Temple and Schur bounds for Mn₄ as a square

All 4 sites are Mn³⁺ (s = 2). H = Σ J Sᵢ·Sⱼ over 4 bonds (model values, cm⁻¹):
J = 5 on 1–2, 1–4, 3–4
J = 4 on 2–3
Bound E(S), the lowest energy of total spin S, and find the ground state's spin.

Bounds are rounded outwards (lower ones down, upper ones up), and the squared elements w and the terms of Schur's sum are rounded up. Errors and differences come from the printed numbers.

With S(…) summing spins, H is H₀ = 5 S(1,3)·S(2,4) plus V = −S₂·S₃. If S(1,3) and S(2,4) have spins a and b, H₀ has Kambe's levels ε = −2.5 a(a+1) − 2.5 b(b+1) + 2.5 S(S+1). Also −S₂·S₃ ≥ −2×2 = −4.

By Weyl, a sector's nth level is at least its nth ε − 4; ρ is this bound for n = 2. Its first Kambe state has ⟨H⟩ = η ≥ E, where each bond of V adds J × projection factors × the dot product of the groups it joins. V's squared elements w to other states follow from 6j symbols, and only nonzero ones are listed. Temple gives E ≥ η − Σw/(ρ − η) if η < ρ. The Schur complement gives E ≥ L if L < ρ and Σ w/(ε − 4 − L) ≤ η − L.

S = 0, 5 multiplets: (a, b) = (4, 4) at ε = −100, (3, 3) at −60, (2, 2) at −30, (1, 1) at −10, …
  η = −100 − 1×(1/2)×(1/2)×(−20) = −95, and ρ = −64.
  To (3, 3) at −60: w < 1.286
  Temple: E ≥ −95 − 1.286/31 ≥ −95.0415.
  Schur: L = −95.0415 works, as 1.286/31.0415 ≤ 0.04143 ≤ 0.0415.

S = 1, 12 multiplets: (a, b) = (4, 4) at ε = −95, (3, 4) at −75, (4, 3) at −75, (3, 3) at −55, …
  η = −95 − 1×(1/2)×(1/2)×(−19) = −90.25, and ρ = −79.
  To (3, 4) at −75: w = 5/16 = 0.3125
  To (4, 3) at −75: w = 5/16 = 0.3125
  To (3, 3) at −55: w < 1.206
  Temple: E ≥ −90.25 − 1.831/11.25 ≥ −90.4128.
  Schur: L = −90.3436 works, as 0.3125/11.3436 + 0.3125/11.3436 + 1.206/31.3436 ≤ 0.02755 + 0.02755 + 0.03848 = 0.09358 ≤ 0.0936.

Diagonalization certifies −95.033860 ≤ E(0) ≤ −95.033859. Errors from that upper end, relative to η − E ≈ −95 + 95.033859 = 0.033859, with Schur and Ritz keeping the lowest Kambe states exactly:
  Weyl: ≥ −104 (26481%)
  Temple: ≥ −95.0415 (23%)
  1 state: ≥ −95.0415 (23%), ≤ −95 (100%)
  2 states: ≥ −95.033865 (0.018%), ≤ −95.033804 (0.16%)

For other spins Weyl gives E(2) ≥ −89 from (4, 4), E(3) ≥ −74 from (4, 4), E(4) ≥ −54 from (4, 4), and no less for the rest. So S = 0 is lowest, by between −90.3436 + 95.033859 = 4.690259 and −90.25 + 95.03386 = 4.78386 cm⁻¹.